Density-matrix bounds for MgH₃⁻ along its umbrella motion at Mg, (6e, 7o)

The model geometry is planar D3h, with these bond lengths in Å: each Mg–H 1.81. The three bonds of Mg make equal angles θ with a plane through it, and are tilted rigidly, at fixed azimuths, to θ = 0°, 10°, 15°, 20°, 25°, 30° and 40°. At each point H is the Coulomb Hamiltonian of 6 electrons in the 7 natural orbitals of a ¹A′ CASSCF/def2-SVP solution, with 5 inner orbitals (4 a′, 1 a″) kept full. This finite model is defined by its integrals in double precision, and its lower bounds say nothing about the continuum.

Orbitals at 10° (Cs labels; main atomic weights; outer means beyond the valence shells):
1 (a′): σ(Mg–H); Mg 3s 43%, H1/H2 1s 30%
2 (a″): σ(Mg–H1, Mg–H2); H1/H2 1s 87%, Mg 3p 12%
3 (a′): σ(Mg–H3); H3 1s 49%, H1/H2 1s 37%
4 (a′): σ*(Mg–H); Mg 3s 52%, H1/H2 1s 27%
5 (a″): on Mg; Mg 3p 71%, H1/H2 1s 12%, non-valence 16%
6 (a′): σ*(Mg–H3); Mg 3p 73%, H3 1s 8%, non-valence 14%
7 (a′): outer

E(θ) is H's lowest singlet eigenvalue, in millihartree (mEh) from −201.227 hartree. The correlation energy will mean its depth below the restricted Hartree–Fock solution of H that is reached from Φ, the closed-shell determinant of these orbitals with most weight in that state. How do the lower bounds hold up along this path, and do MP2 or coupled cluster fall below them?

Energy bounds are rounded outwards (lower ones down, upper ones up), and MP2, CCSD and CCSD(T) energies towards E. The bounds' gaps, and the percentages that follow, come from the printed numbers.

⟨H⟩ is linear in the one- and two-electron density matrices (the moments), so its minimum under conditions that every state obeys is a lower bound, here certified in interval arithmetic. The minimizing moments are called the optimum. With annihilators a, occupations n = a†a and their total N, ⟨B†B⟩ ≥ 0 for any linear combination B of monomials aa (D), a†a† (Q) or a†a (G). For aaa (T1) or a†aa (T2), the three-electron terms cancel in ⟨B†B + BB†⟩ ≥ 0. The moments are spin-invariant, and obey the sum rules ⟨X(N − 6)⟩ = ⟨XS_z⟩ = 0 for X = 1 or a†a.

Full CI gives the trial state Ψ (¹A′), which is numerically exact, so the gaps below are the lower bounds' own slack.
θ | natural occupations | weight of Φ | correlation energy | E ≤
0° | 1.98 1.97 1.97 0.04 0.02 0.02 0.00 | 0.96 | 46.3 | −53.105
10° | 1.98 1.97 1.97 0.04 0.02 0.02 0.00 | 0.96 | 47.3 | −47.541
15° | 1.98 1.97 1.97 0.04 0.02 0.02 0.00 | 0.95 | 48.6 | −40.568
20° | 1.97 1.96 1.96 0.04 0.03 0.03 0.00 | 0.95 | 50.6 | −30.740
25° | 1.97 1.96 1.96 0.05 0.03 0.03 0.00 | 0.95 | 53.2 | −17.952
30° | 1.97 1.95 1.95 0.05 0.04 0.04 0.00 | 0.94 | 56.7 | −2.061
40° | 1.95 1.94 1.94 0.07 0.05 0.05 0.00 | 0.92 | 66.6 | 39.781

Lower bounds, with each gap as a share of the correlation energy:
θ | DQ | DQG | DQG+T1 | DQG+T1+T2
0° | −76.7 (51%) | −55.21 (4.5%) | −53.412 (0.66%) | −53.115 (0.022%)
10° | −71.4 (50%) | −49.63 (4.4%) | −47.841 (0.63%) | −47.551 (0.021%)
15° | −65.2 (51%) | −42.69 (4.4%) | −40.874 (0.63%) | −40.578 (0.021%)
20° | −57.0 (52%) | −32.97 (4.4%) | −31.074 (0.66%) | −30.751 (0.022%)
25° | −47.2 (55%) | −20.36 (4.5%) | −18.348 (0.74%) | −17.965 (0.024%)
30° | −36.6 (61%) | −4.71 (4.7%) | −2.567 (0.89%) | −2.078 (0.030%)
40° | −17.5 (86%) | 36.53 (4.9%) | 38.798 (1.5%) | 39.745 (0.054%)
mean seconds | 0.05 | 0.08 | 0.2 | 1.2

Next is the DQG optimum, uncertified. An eigenvalue is the least value of a condition's mean square over B with coefficients of norm 1 (– if above −10⁻⁵).
θ | DQG gap | largest difference from Ψ's occupations | T1 eigenvalue | T2 eigenvalue | gap closed by T1
0° | 2.105 | 0.0025 | −0.0044 | −0.0090 | 85%
10° | 2.089 | 0.0026 | −0.0042 | −0.0083 | 86%
15° | 2.122 | 0.0028 | −0.0040 | −0.0073 | 86%
20° | 2.23 | 0.0033 | −0.0040 | −0.0059 | 85%
25° | 2.408 | 0.0038 | −0.0041 | −0.0056 | 84%
30° | 2.649 | 0.0044 | −0.0042 | −0.0056 | 81%
40° | 3.251 | 0.0057 | −0.0045 | −0.0068 | 70%

At 10°, Ψ has the leading weights |2220000⟩ 0.957, |1211010⟩ 0.0068, |2111100⟩ 0.0051 (digits are occupations of that point's natural orbitals, in order). The DQG optimum violates T1, for example on orbitals 1 [σ(Mg–H)], 3 [σ(Mg–H3)], 4 [σ*(Mg–H)] and 6 [σ*(Mg–H3)]. Take B₁ = a₄↓a₃↑a₁↑ and B₂ = a₆↓a₃↑a₁↑ (braces are anticommutators).
rounded mean of | Ψ | DQG
{B₁†, B₁} = n₁↑n₃↑n₄↓ + (1−n₁↑)(1−n₃↑)(1−n₄↓) = 1 − n₁↑ − n₃↑ − n₄↓ + n₁↑n₃↑ + n₁↑n₄↓ + n₃↑n₄↓ | 0.0068 | 0.0060
{B₂†, B₂} = n₁↑n₃↑n₆↓ + (1−n₁↑)(1−n₃↑)(1−n₆↓) | 0.0021 | 0.0003
{B₁†, B₂} = [n₁↑n₃↑ − (1−n₁↑)(1−n₃↑)]a†₄↓a₆↓ = −(1 − n₁↑ − n₃↑)a†₄↓a₆↓ | −0.0037 | −0.0029
In the last column the cross term's size exceeds the Cauchy–Schwarz limit √(0.0060×0.0003) = 0.0013. For B = B₁ + 2B₂, ⟨B†B + BB†⟩ = 0.0060 + 4×0.0003 − 4×0.0029 = −0.0044, against 0.0004 in Ψ. Alone, this 2×2 block gives E ≥ −49.61, closing 1.0% of the gap.

That optimum also violates T2, for example on orbitals 4 [σ*(Mg–H)], 5 [on Mg] and 6 [σ*(Mg–H3)]. Take B₁ = a†₄↓a₆↑a₅↑ and B₂ = a†₅↓a₆↑a₄↑.
rounded mean of | Ψ | DQG
{B₁†, B₁} = (1−n₄↓)n₅↑n₆↑ + n₄↓(1−n₅↑)(1−n₆↑) = n₄↓ − n₄↓n₅↑ − n₄↓n₆↑ + n₅↑n₆↑ | 0.0086 | 0.0088
{B₂†, B₂} = n₄↑(1−n₅↓)n₆↑ + (1−n₄↑)n₅↓(1−n₆↑) | 0.0052 | 0.0026
{B₁†, B₂} = −[n₆↑ + (1−n₆↑)]a†₅↑a†₅↓a₄↓a₄↑ = −a†₅↑a†₅↓a₄↓a₄↑ | −0.0053 | −0.0060
In the last column the cross term's size exceeds the Cauchy–Schwarz limit √(0.0088×0.0026) = 0.0048. For B = B₁ + 2B₂, ⟨B†B + BB†⟩ = 0.0088 + 4×0.0026 − 4×0.0060 = −0.0048, against 0.0082 in Ψ. Alone, this 2×2 block gains next to nothing.

At 40°, where the DQG gap is largest in mEh, Ψ has the leading weights |2220000⟩ 0.916, |1211010⟩ 0.013, |1121100⟩ 0.010. The DQG optimum violates T2, for example on orbitals 1 [σ(Mg–H)], 2 [σ(Mg–H1, Mg–H2)] and 3 [σ(Mg–H3)]. Take B₁ = a†₃↓a₂↑a₁↑ and B₂ = a†₁↓a₃↑a₂↑.
rounded mean of | Ψ | DQG
{B₁†, B₁} = n₁↑n₂↑(1−n₃↓) + (1−n₁↑)(1−n₂↑)n₃↓ = n₃↓ + n₁↑n₂↑ − n₁↑n₃↓ − n₂↑n₃↓ | 0.0175 | 0.0209
{B₂†, B₂} = (1−n₁↓)n₂↑n₃↑ + n₁↓(1−n₂↑)(1−n₃↑) | 0.0069 | −0.0001
{B₁†, B₂} = [n₂↑ + (1−n₂↑)]a†₁↑a†₁↓a₃↓a₃↑ = a†₁↑a†₁↓a₃↓a₃↑ | 0.0087 | 0.0095
The last column's −0.0001 for B₂ is already impossible, and the cross term makes it worse. For B = B₁ − 2B₂, ⟨B†B + BB†⟩ = 0.0209 − 4×0.0001 − 4×0.0095 = −0.0175, against 0.0103 in Ψ. Alone, this 2×2 block gives E ≥ 36.59, closing 1.8% of the gap.

That optimum also violates T1, for example on orbitals 1 [σ(Mg–H)], 2 [σ(Mg–H1, Mg–H2)], 3 [σ(Mg–H3)], 4 [σ*(Mg–H)] and 5 [σ*(Mg–H1, Mg–H2)]. Take B₁ = a₄↑a₃↑a₁↑ and B₂ = a₅↑a₃↑a₂↑.
rounded mean of | Ψ | DQG
{B₁†, B₁} = n₁↑n₃↑n₄↑ + (1−n₁↑)(1−n₃↑)(1−n₄↑) = 1 − n₁↑ − n₃↑ − n₄↑ + n₁↑n₃↑ + n₁↑n₄↑ + n₃↑n₄↑ | 0.0093 | 0.0121
{B₂†, B₂} = n₂↑n₃↑n₅↑ + (1−n₂↑)(1−n₃↑)(1−n₅↑) | 0.0055 | 0.0031
{B₁†, B₂} = [n₃↑ + (1−n₃↑)]a†₁↑a†₄↑a₅↑a₂↑ = a†₁↑a†₄↑a₅↑a₂↑ | −0.0070 | −0.0074
In the last column the cross term's size exceeds the Cauchy–Schwarz limit √(0.0121×0.0031) = 0.0061. For B = B₁ + 2B₂, ⟨B†B + BB†⟩ = 0.0121 + 4×0.0031 − 4×0.0074 = −0.0051, against 0.0033 in Ψ. Alone, this 2×2 block gains next to nothing.

MP2, CCSD (iterated from the CISD amplitudes) and CCSD(T) are floating-point values for the same H, on the restricted Hartree–Fock solution that Φ relaxes to. A ? means that the printed bounds do not decide. Unmarked values lie above E.
θ | HOMO–LUMO gap (hartree) | MP2 | CCSD | CCSD(T)
0° | 0.72 | −36.8 | −52.965 | −53.062
10° | 0.72 | −30.8 | −47.402 | −47.499
15° | 0.72 | −23.2 | −40.429 | −40.527
20° | 0.70 | −12.4 | −30.599 | −30.702
25° | 0.66 | 1.7 | −17.809 | −17.919
30° | 0.61 | 19.3 | −1.917 | −2.038
40° | 0.49 | 65.9 | 39.928 | 39.762 ?
None of the values shown falls below a lower bound.

One point's lower bound and another's upper bound enclose E(40°) − E(0°), which the trial energies put at 92.886.
conditions | at least | at most | width over that
DQG | 36.53 − (−53.105) = 89.635 | 39.781 − (−55.21) = 94.991 | 5.8%
DQG+T1 | 38.798 − (−53.105) = 91.903 | 39.781 − (−53.412) = 93.193 | 1.4%
DQG+T1+T2 | 39.745 − (−53.105) = 92.85 | 39.781 − (−53.115) = 92.896 | 0.050%
DQG proves that 0° is the lowest of these points in this orbital space, whereas DQ cannot rule out 10°, 15° or 20°.